Handy–Bessis bounds for the potential 0.25/r⁶ + 3/r + r³ (three dimensions, ℓ = 0)

A particle in three dimensions has H = p² + V(r), with V = 0.25/r⁶ + 3/r + r³ and ħ = 2m = 1. Its angular momentum is ℓ = 0. Bound the lowest level of this sector, E₀.

Bounds, including derived ones, are rounded outwards (lower ones down, upper ones up). Widths and widening factors come from the printed numbers.

The reduced radial function u obeys −u″ + Uu = Eu, with U = V, and vanishes at the origin faster than any power. The lowest state has no node, so μₜ = ∫rᵗu dr are the moments of a positive measure. For a test function h, (H − E)h = R with
  R = −h″ + (r³ + 3r⁻¹ + 0.25r⁻⁶ − E)h.
At E = E₀, ∫Ru dr = 0. Taking h = rᵗ for any integer t gives
  μₜ₊₃ − Eμₜ + 3μₜ₋₁ − t(t − 1)μₜ₋₂ + 0.25μₜ₋₆ = 0
With μ₀ = 1, in terms of E, μ₁, μ₋₁, μ₂, μ₋₂, μ₃, μ₋₃, μ₄ and μ₋₄,
  μ₋₆ = 4E − 12μ₋₁ − 4μ₃
  μ₋₇ = 4Eμ₋₁ − 4μ₂ − 12μ₋₂ + 8μ₋₃
  μ₋₅ = −12 + 4Eμ₁ − 4μ₄
  μ₋₈ = −4μ₁ + 4Eμ₋₂ − 12μ₋₃ + 24μ₋₄

Their Hankel matrix must be positive, also when weighted by r. Where that fails, some h has R > 0, which the integral above forbids at E₀. At E = 6.4,
  h = r³ − 6r² + 10.3r − 3.35 − 0.2r⁻¹ + 0.2r⁻²
  h″ = 6r − 12 − 0.4r⁻³ + 1.2r⁻⁴
  R = r⁶ − 6r⁵ + 10.3r⁴ − 9.75r³ + 41.2r² − 89.72r + 64.34 − 8.77r⁻¹ − 1.88r⁻² + 1.25r⁻³ − 2.7r⁻⁴ + 2.575r⁻⁵ − 0.8375r⁻⁶ − 0.05r⁻⁷ + 0.05r⁻⁸
R is positive for r > 0, with minimum 0.11 at r ≈ 1.24. As h > 0 too, the local energy E + R/h exceeds E, and E₀ > 6.4 (Barta).
At E = 10,
  h = r⁴ − 10r³ + 37r² − 59.7r + 39.34 − 11r⁻¹ + r⁻² + 0.05r⁻³
  h″ = 12r² − 60r + 74 − 22r⁻³ + 6r⁻⁴ + 0.6r⁻⁵
  R = r⁷ − 10r⁶ + 37r⁵ − 69.7r⁴ + 142.34r³ − 423r² + 769r − 646.45 + 228.02r⁻¹ − 42.75r⁻² + 22r⁻³ + 3.4r⁻⁴ − 15.525r⁻⁵ + 9.835r⁻⁶ − 2.75r⁻⁷ + 0.25r⁻⁸ + 0.0125r⁻⁹
R is positive for r > 0, with minimum 0.16 at r ≈ 0.788. Here h changes sign at r ≈ 0.488 and 2.54. Kept only where h < 0, so that hR < 0, the test function is a trial state of energy below E, so E₀ < 10.
The table has the best bounds found as more moments are used, each with an exactly checked h. Diagonalization guides the search for E. The interval's width is relative to the first excitation energy in this sector, E₁ − E₀ ≈ 7.11.

moments | matrix size | E₀ | width | seconds
r⁻⁶ to r⁴ | 6 | ≥ 4.1 | — | 0.02
r⁻⁷ to r⁵ | 7 | ≥ 4.1 | — | 0.02
r⁻⁸ to r⁶ | 8 | ≥ 6.8 | — | 0.03
r⁻⁹ to r⁷ | 9 | [7.1, 9.4] | 0.32 | 0.04
r⁻¹¹ to r⁹ | 11 | [7.73, 8.13] | 0.056 | 0.06
r⁻¹³ to r¹¹ | 13 | [7.772, 7.821] | 0.0069 | 0.08
r⁻¹⁵ to r¹³ | 15 | [7.8043, 7.8090] | 6.6×10⁻⁴ | 0.1
r⁻¹⁷ to r¹⁵ | 17 | [7.80641, 7.8072] | 1.1×10⁻⁴ | 0.2
r⁻²¹ to r¹⁹ | 21 | [7.8065440, 7.806553] | 1.3×10⁻⁶ | 0.4

With moments from r⁻¹¹ to r⁹: leaving out the matrix weighted by r widens the interval to [6.3, 8.17], by a factor of 4.7.

E₀ is concave in the coefficient of r³ in V, with slope ⟨r³⟩. The same method gives E₀ ≥ 7.505347 at 0.9 and E₀ ≥ 8.0915482 at 1.1. The chords to E₀ ≤ 7.806553 at 1 put ⟨r³⟩ in [2.84, 3.02], and diagonalization gives 2.93.

Let E* be the lowest level for ℓ = 1. With test functions h,
  R = −h″ + (r³ + 3r⁻¹ + 2r⁻² + 0.25r⁻⁶ − E)h
  μₜ₊₃ − Eμₜ + 3μₜ₋₁ − (t + 1)(t − 2)μₜ₋₂ + 0.25μₜ₋₆ = 0
  μ₋₆ = 4E − 12μ₋₁ − 8μ₋₂ − 4μ₃
  μ₋₇ = 4Eμ₋₁ − 4μ₂ − 12μ₋₂
  μ₋₅ = −12 + 4Eμ₁ − 8μ₋₁ − 4μ₄
At E = 7.5,
  h = r³ − 6r² + 10r − 2.2 − r⁻¹ + 0.4r⁻²
  h″ = 6r − 12 − 2r⁻³ + 2.4r⁻⁴
  R = r⁶ − 6r⁵ + 10r⁴ − 9.7r³ + 47r² − 96.6r + 46.5 + 20.9r⁻¹ − 10.4r⁻² + 1.45r⁻³ − 3.1r⁻⁴ + 2.5r⁻⁵ − 0.55r⁻⁶ − 0.25r⁻⁷ + 0.1r⁻⁸
R is positive for r > 0, with minimum 0.12 at r ≈ 1.35. Also h > 0, so E* > 7.5.
At E = 13,
  h = r⁴ − 10r³ + 37.6r² − 62.6r + 43.42 − 12.4r⁻¹ + r⁻² + 0.1r⁻³
  h″ = 12r² − 60r + 75.2 − 24.8r⁻³ + 6r⁻⁴ + 1.2r⁻⁵
  R = r⁷ − 10r⁶ + 37.6r⁵ − 75.6r⁴ + 176.42r³ − 541.2r² + 967.6r − 752.16 + 166.26r⁻¹ + 36.89r⁻² − 0.8r⁻³ + 5.7r⁻⁴ − 16.65r⁻⁵ + 10.855r⁻⁶ − 3.1r⁻⁷ + 0.25r⁻⁸ + 0.025r⁻⁹
R is positive for r > 0, with minimum 0.11 at r ≈ 0.813. Here h changes sign at r ≈ 0.587 and 2.53, so E* < 13.
Moments from r⁻²¹ to r¹⁹ put E* in [9.168940, 9.168957], and E* − E₀ in [1.362387, 1.362413].